Quantum free energy of scalar vibrations on the hexagonal diamond lattice at T = 1/2

The infinite hexagonal diamond lattice has sites A, B, C and D in each cell (r₁,r₂,r₃). The bonds are A–B, A–B(−1,0,0), A–B(0,−1,0), A–D(0,0,−1), B–C, C–D, C–D(1,0,0), C–D(0,1,0) and their translates, where a bare letter means cell 0. Each site has one displacement u, with mass 4 on A and 1 on B, C, D. Bonds have energy ½κ(u − u′)², with κ = 1 on every bond. With ħ and Boltzmann's constant 1, bound W, the excess of the quantum over the classical free energy per mode.

Bounds are rounded outwards (lower ones down, upper ones up), and the gaps between them come from the printed numbers.

W is the mean of g = T ln(sinh y/y), y = √x, over the eigenvalues x = ω² of D, the matrix of force constants with each row divided by the mass of its site. As a sum of T ln(1 + x/ν²) over Matsubara frequencies ν, g(x) has derivatives of alternating sign. The absolute entries of D map the site weights (1, 2, 4, 4) to (7/2, 15, 30, 29), at most 15/2 times as much, so x ≤ 15/2.

Site A has four springs to mass 1, so Dᵢᵢ = 1 and (D²)ᵢᵢ = 1² + 4×1/4 = 2.
Site B has three springs to mass 4 and one spring to mass 1, so Dᵢᵢ = 4 and (D²)ᵢᵢ = 4² + 3×1/4 + 1 = 71/4.
Site C has four springs to mass 1, so Dᵢᵢ = 4 and (D²)ᵢᵢ = 4² + 4×1 = 20.
Site D has one spring to mass 4 and three springs to mass 1, so Dᵢᵢ = 4 and (D²)ᵢᵢ = 4² + 1/4 + 3×1 = 77/4.

For k = 0, 1, …, the moments mₖ = ⟨xᵏ⟩ begin 1, 13/4, 59/4, 76, 6695/16, 77039/32, 114481/8, 5583499/64. The means of (15/2 − x)xᵏ begin 17/4, 77/8, 277/8, 2425/16, 11693/16, 239737/64.

A Gauss, Radau or Lobatto rule replaces the spectrum by a few weighted nodes with the same moments up to order K, fixing none, one or both ends of x's range as nodes. The others are the roots of a polynomial that is orthogonal under the weight which vanishes at those ends. The rule integrates a Hermite interpolant of g, whose remainder has one sign, so rules with a node at 0 give lower bounds and the others upper bounds.
K = 1: Lobatto gives (17/30) g(0) + (13/30) g(15/2), so W ≥ 0.223.
   Gauss gives g(13/4), so W ≤ 0.247.
K = 2: Radau gives (67/236) g(0) + (169/236) g(59/13), so W ≥ 0.2387.
   Radau gives (289/356) g(77/34) + (67/356) g(15/2) ≈ 0.1431 + 0.0973, so W ≤ 0.2404.
K = 3: Lobatto gives 0.2099 g(0) + 0.68558 g(277/77) + (314/3005) g(15/2) ≈ 0 + 0.18533 + 0.05401, so W ≥ 0.23934.
   Gauss, from the roots of 67x² − 449x + 471, gives 0.52459 g(1.3019) + 0.47541 g(5.3996) ≈ 0.05463 + 0.18488, so W ≤ 0.23951.
K = 4: Radau, from the roots of 628x² − 5097x + 8447, gives 0.1355 g(0) + 0.50654 g(2.3210) + 0.357934 g(5.79528) ≈ 0 + 0.091346 + 0.148100, so W ≥ 0.239446.
   Radau, from the roots of 2326x² − 13264x + 11089, gives 0.4326719 g(1.01762) + 0.51338965 g(4.6848760) + 0.05393849 g(15/2) ≈ 0.0355214 + 0.1760595 + 0.0278815, so W ≤ 0.239463.

Gaps are relative to the last row's midpoint, W ≈ 0.239.
K | W ≥ | W ≤ | gap/W
5 | 0.2394538 | 0.2394558 | 0.00084%
6 | 0.23945502 | 0.23945523 | 8.8×10⁻⁵%
These rules and 16 exact moments took 0.1 s. The Wigner–Kirkwood series begins 13/48 − 59/1440 + 38/2835 − 1339/241920 ≈ 0.2377. At K = 6, knowing only x ≤ 15 gives W ≤ 0.23945538, and having no ceiling W ≤ 0.23945572, which multiply the gap by 1.7 and 3.3.

Doubling the mass of every C changes the moments to 1, 11/4, 43/4, 47, 3415/16, …, and K = 6 then gives 0.20553018 ≤ W′ ≤ 0.20553025. The reduced isotopic partition-function ratio r per C has ln r = 4(W − W′)/T, so 0.2713981 ≤ ln r ≤ 0.2714004, where Bigeleisen and Mayer's first-order formula gives 0.333.